Lowest energy at 4 flux quanta per cell in a hexagonal lattice with plane group p31m

A spinless charge in the infinite plane has H = (−i∇ − A)² + V, with

V = −0.2 C₁ − 0.2 C₂ − 0.3 C₃
C₁ = cos x + cos y + cos(x − y)
C₂ = cos(2x − y) + cos(x − 2y) + cos(x + y)
C₃ = sin(2x − y) − sin(x − 2y) − sin(x + y)

The coordinates are the phases bᵢ·r of the cell's reciprocal basis, so ∇² = ∂x² + ∂x∂y + ∂y², with energies in units of ħ²b₁²/2m. Reciprocal vectors G = (h, j) have integer entries, and |G|² = h² + hj + j². Lengths are in units of 1/b₁. The field B = curl A is uniform, and B times the cell's area is 2π × 4. Bound the bottom E₀ of the spectrum.

Bounds are rounded outwards (lower ones down, upper ones up) unless marked ≈, and the factors exp(−X/2) and √(1 − exp(−X)) below are rounded up. Percentages come from the printed numbers.

The cell's area is 4π²/√0.75, so B ≈ 0.551329, and without V the Landau levels are (2n + 1)B. Term by term V ≥ −(0.2×3 + 0.2×3 + 0.3×3) = −2.1, and subdividing the cell proves V ≥ v = −1.21. Hence E₀ ≥ B + v ≥ −0.659. By the diamagnetic inequality, E₀ is also at least its value with no field, which plane waves put above −0.153. To mix the two, let K = (−i∇ − A)² ≥ B and write H = 0.5K + (0.5K + V). The bracket is at least the bottom of −0.5∇² + V, which plane waves put above −0.322. So E₀ ≥ 0.5B − 0.322 ≥ −0.047, better than either.

Let P project on the lowest Landau level. It turns a wave exp(iG·r) into exp(−X/2) times a unitary, with X = |G|²/2B. These are the waves of V and V²:

wave | G² | sum of coefficients' sizes ≤ | X | exp(−X/2) ≤
C₁ | 1 | 3 | 0.907 | 0.636
C₂ | 3 | 3 | 2.72 | 0.257
C₃ | 3 | 3 | 2.72 | 0.257
C₄ = cos 2x + cos 2y + cos(2x − 2y) | 4 | 3 | 3.628 | 0.164
C₅ = cos(3x − 2y) + cos(3x − y) + cos(2x − 3y) + cos(2x + y) + cos(x − 3y) + cos(x + 2y) | 7 | 6 | 6.35 | 0.042
C₆ = sin(3x − 2y) + sin(3x − y) − sin(2x − 3y) − sin(2x + y) − sin(x − 3y) − sin(x + 2y) | 7 | 6 | 6.35 | 0.042
C₇ = cos 3x + cos 3y + cos(3x − 3y) | 9 | 3 | 8.16 | 0.017
C₈ = cos(4x − 2y) + cos(2x − 4y) + cos(2x + 2y) | 12 | 3 | 10.9 | 0.005
C₉ = sin(4x − 2y) − sin(2x − 4y) − sin(2x + 2y) | 12 | 3 | 10.9 | 0.005

So ‖PVP‖ ≤ 0.6×0.636 + 0.6×0.257 + 0.9×0.257 = 0.7671. Each wave leaks out of the level with amplitude √(1 − exp(−X)), so the squared coupling to higher levels is at most (0.6×0.773 + 0.6×0.967 + 0.9×0.967)² ≤ 3.665. It's also at most ‖PV²P‖, and
V² = 0.255 + 0.12 C₁ − 0.01 C₂ − 0.12 C₃ + 0.1 C₄ + 0.04 C₅ + 0.06 C₆ + 0.13 C₇ − 0.025 C₈ + 0.06 C₉
makes that at most 0.255 + 0.36×0.636 + 0.03×0.257 + 0.36×0.257 + 0.3×0.164 + 0.24×0.042 + 0.36×0.042 + 0.39×0.017 + 0.075×0.005 + 0.18×0.005 ≤ 0.667. The two blocks of H are at least B − 0.7671 ≥ −0.2158 and 3B + v ≥ 0.4439. The 2×2 matrix with that diagonal and squared coupling 0.667 gives E₀ ≥ −0.767, which is no improvement. From above, the level's Gaussian state damps each wave by exp(−X). Centred at (0, 0)π, where C₁ ≈ 3.00, C₂ ≈ 3.00 and C₃ ≈ 0, it gives E₀ ≤ 0.270.

The unitaries for (1, 0) and (0, 1) commute up to exp(±2πi × 1/4), so they reduce to 4×4 clock and shift matrices, times phases exp(iθ₁) and exp(iθ₂). Now let P keep N levels. At each θ, Ritz's method gives an upper bound. Any E < (2N + 1)B + v is a lower one if no eigenvalue falls below it on subtracting [PV²P − (PVP)²]/[(2N + 1)B + v − E] (Schur). The best state's energy is stationary in θ, so a grid of half-spacing δ misses it by at most ½Σ|V(G)|(|h| + |j|)²δ² ≈ 4.57δ², an allowance that the lower bounds include.

N | (2N + 1)B + v | E₀ ≥ | E₀ ≤ | width/(B − E₀) | allowance for θ | time
1 | 0.44 | −0.241 | 0.224 | 105% | 0.0087 | 0.3 s
2 | 1.55 | 0.031 | 0.160 | 29% | 0.00097 | 2.3 s
4 | 3.75 | 0.099 | 0.119 | 4.5% | 0.00097 | 3.6 s
8 | 8.16 | 0.1063 | 0.1080 | 0.38% | 0.00097 | 3.7 s
20 | 21.39 | 0.10649 | 0.10747 | 0.22% | 0.00097 | 16 s

So 0.10649 ≤ E₀ ≤ 0.10747, and the lattice lowers the energy by between 0.44385 and 0.44484. The lowest level's upper bound alone finds 74% of the proved 0.44385. At other fields:

flux quanta | B | E₀ | B − E₀
0 | 0 | [−0.153, −0.152] | [0.152, 0.153]
2 | 0.2757 | [−0.032, −0.027] | [0.302, 0.308]
4 | 0.551329 | [0.10649, 0.10747] | [0.44385, 0.44484]
8 | 1.1027 | [0.473, 0.476] | [0.626, 0.630]